Order of two Bloch levels at Γ in a base-centred orthorhombic lattice with space group Ama2

A particle in the infinite continuum has H = −∇² + V, with

V = C₁ + 1.5 C₂ − 1.5 C₃
C₁ = cos y cos z
C₂ = cos y sin z
C₃ = sin x sin y cos z

The coordinates are the phases bᵢ·r of the conventional cell's reciprocal basis, so ∇² = ∂x² + 1.5∂y² + 2∂z², with energies in units of ħ²b₁²/2m. Reciprocal vectors G = (h, j, l) have integer entries with j + l even, and |G|² = h² + 1.5j² + 2l².

At Bloch vector k = (0, 0, 0), sector A is even under (x, y, z) → (−x, −y, z), and odd under (−x + π, y, z). Sector B is even under (−x + π, y, z), and odd under (−x, −y, z). Bound their lowest levels, E_A and E_B, and Δ = E_B − E_A.

Bounds are rounded outwards (lower ones down, upper ones up). Percentages and bounds on Δ come from the printed numbers.

Term by term V ≥ −(1×1 + 1.5×1 + 1.5×1) = −4, and subdividing the cell proves V ≥ v = −2.09.

Sector A has symmetrized waves of kinetic energy 1, 4.5, 4.5, …, of which ten are needed.

function | kinetic energy t | mean square
f₁ = cos x | 1 | 1/2
f₂ = cos x cos y cos z | 4.5 | 1/8
f₃ = cos x cos y sin z | 4.5 | 1/8
f₄ = cos x cos 2y | 7 | 1/4
f₅ = sin 2x sin y cos z | 7.5 | 1/8
f₆ = cos x cos 2z | 9 | 1/4
f₇ = cos x sin 2z | 9 | 1/4
f₈ = cos x cos 2y cos 2z | 15 | 1/8
f₉ = cos x cos 2y sin 2z | 15 | 1/8
f₁₀ = sin 2x sin 2y sin 2z | 18 | 1/8

C₁f₁ = f₂
C₂f₁ = f₃
C₃f₁ = (1/2) f₅
Vf₁ = f₂ + 1.5 f₃ − 0.75 f₅
C₁f₃ = (1/4) f₇ + (1/4) f₉
C₂f₃ = (1/4) f₁ + (1/4) f₄ − (1/4) f₆ − (1/4) f₈
C₃f₃ = (1/8) f₁₀
Vf₃ = 0.375 f₁ + 0.375 f₄ − 0.375 f₆ + 0.25 f₇ − 0.375 f₈ + 0.25 f₉ − 0.1875 f₁₀

So f₁ has energy θ = 1, and squared couplings (after normalization) w₂ = 1²/4 = 0.25, w₃ = 1.5²/4 = 0.5625 and w₅ = 0.75²/4 = 0.140625. Orthogonal to f₁ and f₃, H ≥ t + v ≥ 4.5 − 2.09 = 2.41. So E = 0.673 is a lower bound if the Schur complement of H − E on f₁ and f₃ is nonnegative. Each other function lowers that by at most the product of its couplings over t + v − E, which leaves 1/2 × [[a, b], [b, c]], with
a = 0.327 − 0.25/1.737 − 0.140625/4.737 ≥ 0.1533
c = 0.95675 − 0.0703125/4.237 − 0.1015625/6.237 − (13/256)/12.237 − (9/1024)/15.237 ≥ 0.9191
b = 0.375
As a > 0 and ac ≥ b², E_A ≥ 0.673. From above, f₁ + u f₃ has energy (1 + 0.75 u + 1.125 u²)/(1 + 0.25 u²), and u = −0.41 gives E_A ≤ 0.847.

Sector B starts at t = 1, 3.5, 3.5, …, of which twelve are needed.

function | t | mean square
g₁ = sin x | 1 | 1/2
g₂ = sin y cos z | 3.5 | 1/4
g₃ = sin x cos y sin z | 4.5 | 1/8
g₄ = sin x cos y cos z | 4.5 | 1/8
g₅ = sin x cos 2y | 7 | 1/4
g₆ = cos 2x sin y cos z | 7.5 | 1/8
g₇ = sin x sin 2z | 9 | 1/4
g₈ = sin x cos 2z | 9 | 1/4
g₉ = sin 2y sin 2z | 14 | 1/4
g₁₀ = sin x cos 2y sin 2z | 15 | 1/8
g₁₁ = sin x cos 2y cos 2z | 15 | 1/8
g₁₂ = cos 2x sin 2y sin 2z | 18 | 1/8

C₁g₁ = g₄
C₂g₁ = g₃
C₃g₁ = (1/2) g₂ − (1/2) g₆
Vg₁ = −0.75 g₂ + 1.5 g₃ + g₄ + 0.75 g₆
C₁g₃ = (1/4) g₇ + (1/4) g₁₀
C₂g₃ = (1/4) g₁ + (1/4) g₅ − (1/4) g₈ − (1/4) g₁₁
C₃g₃ = (1/8) g₉ − (1/8) g₁₂
Vg₃ = 0.375 g₁ + 0.375 g₅ + 0.25 g₇ − 0.375 g₈ − 0.1875 g₉ + 0.25 g₁₀ − 0.375 g₁₁ + 0.1875 g₁₂

Here θ = 1, and w₂ = 0.75²/2 = 0.28125, w₃ = 1.5²/4 = 0.5625, w₄ = 1²/4 = 0.25 and w₆ = 0.75²/4 = 0.140625. Keeping g₁ and g₃, with E = 0.419 below 3.5 − 2.09:
a = 0.581 − 0.28125/0.991 − 0.25/1.991 − 0.140625/4.991 ≥ 0.1434
c = 1.02025 − 0.0703125/4.491 − 0.1015625/6.491 − (9/512)/11.491 − (13/256)/12.491 − (9/1024)/15.491 ≥ 0.9827
b = 0.375
As a > 0 and ac ≥ b², E_B ≥ 0.419. From above, g₁ + u g₃ has energy (1 + 0.75 u + 1.125 u²)/(1 + 0.25 u²), and u = −0.41 gives E_B ≤ 0.847.

So far −0.428 ≤ Δ ≤ 0.174, which leaves the order open. Now let P project on a sector's n functions of least kinetic energy, listed above or not. Ritz's upper bound ignores the rest. Schur's lower bound keeps the couplings to them, but lowers V to −2.09 among them. Aronszajn's lowers W = V + 2.09 ≥ 0 to WP(PWP)⁻¹PW, and also bounds the second level, which Temple's inequality needs.

sector | n | Ritz (upper) | Schur | Aronszajn | Temple | (upper − best lower)/splitting | time
A | 1 | 1.00 | 0.53 | 0.60 | 0.32 | 420% | 4 ms
A | 3 | 0.782 | 0.742 | 0.744 | 0.725 | 40% | 4 ms
A | 9 | 0.7562 | 0.7542 | 0.7543 | 0.7502 | 2.0% | 4 ms
A | 21 | 0.754595 | 0.754568 | 0.754568 | 0.754460 | 0.028% | 5 ms
A | 48 | 0.75457119 | 0.75457078 | 0.75457079 | 0.75456755 | 0.00042% | 8 ms
B | 1 | 1.00 | 0.32 | 0.45 | −2.02 | 577% | 4 ms
B | 3 | 0.90 | 0.45 | 0.53 | 0.27 | 388% | 4 ms
B | 7 | 0.684 | 0.650 | 0.651 | 0.612 | 35% | 5 ms
B | 17 | 0.6609 | 0.6589 | 0.6590 | 0.6518 | 2.0% | 5 ms
B | 39 | 0.6592662 | 0.6592603 | 0.6592604 | 0.6592074 | 0.0061% | 7 ms
B | 86 | 0.65926083 | 0.65926079 | 0.65926079 | 0.65926043 | 4.2×10⁻⁵% | 16 ms

Hence −0.09531040 ≤ Δ ≤ −0.09530996, and B is lower. Among all the levels at this k (uncertified), E_A is band 3 and E_B is band 2.

First-order perturbation theory gives Δ = 0, missing the splitting. Second order gives 1 − 0.8125/3.5 − 0.140625/6.5 ≈ 0.7462 for A, which is provably too low, by about 8.8% of |Δ|. For B it gives 1 − 0.28125/2.5 − 0.8125/3.5 − 0.140625/6.5 ≈ 0.6337, which is provably too low, by about 27% of |Δ|.

Against E_B ≈ 0.65926, at n = 7 the Ritz value, 0.68361, is 0.02435 too high and the Schur bound, 0.65049, is 0.00877 too low. The omitted part of the state has mean kinetic energy 8.1 and mean potential −0.3 (uncertified), where the bound assumes −2.09. Giving every omitted function the least of their kinetic energies, 7.5, makes the Schur bound 0.64439, which multiplies its error by 1.7. Using the floor −4 instead makes the Schur bound 0.63088, which multiplies its error by 3.2.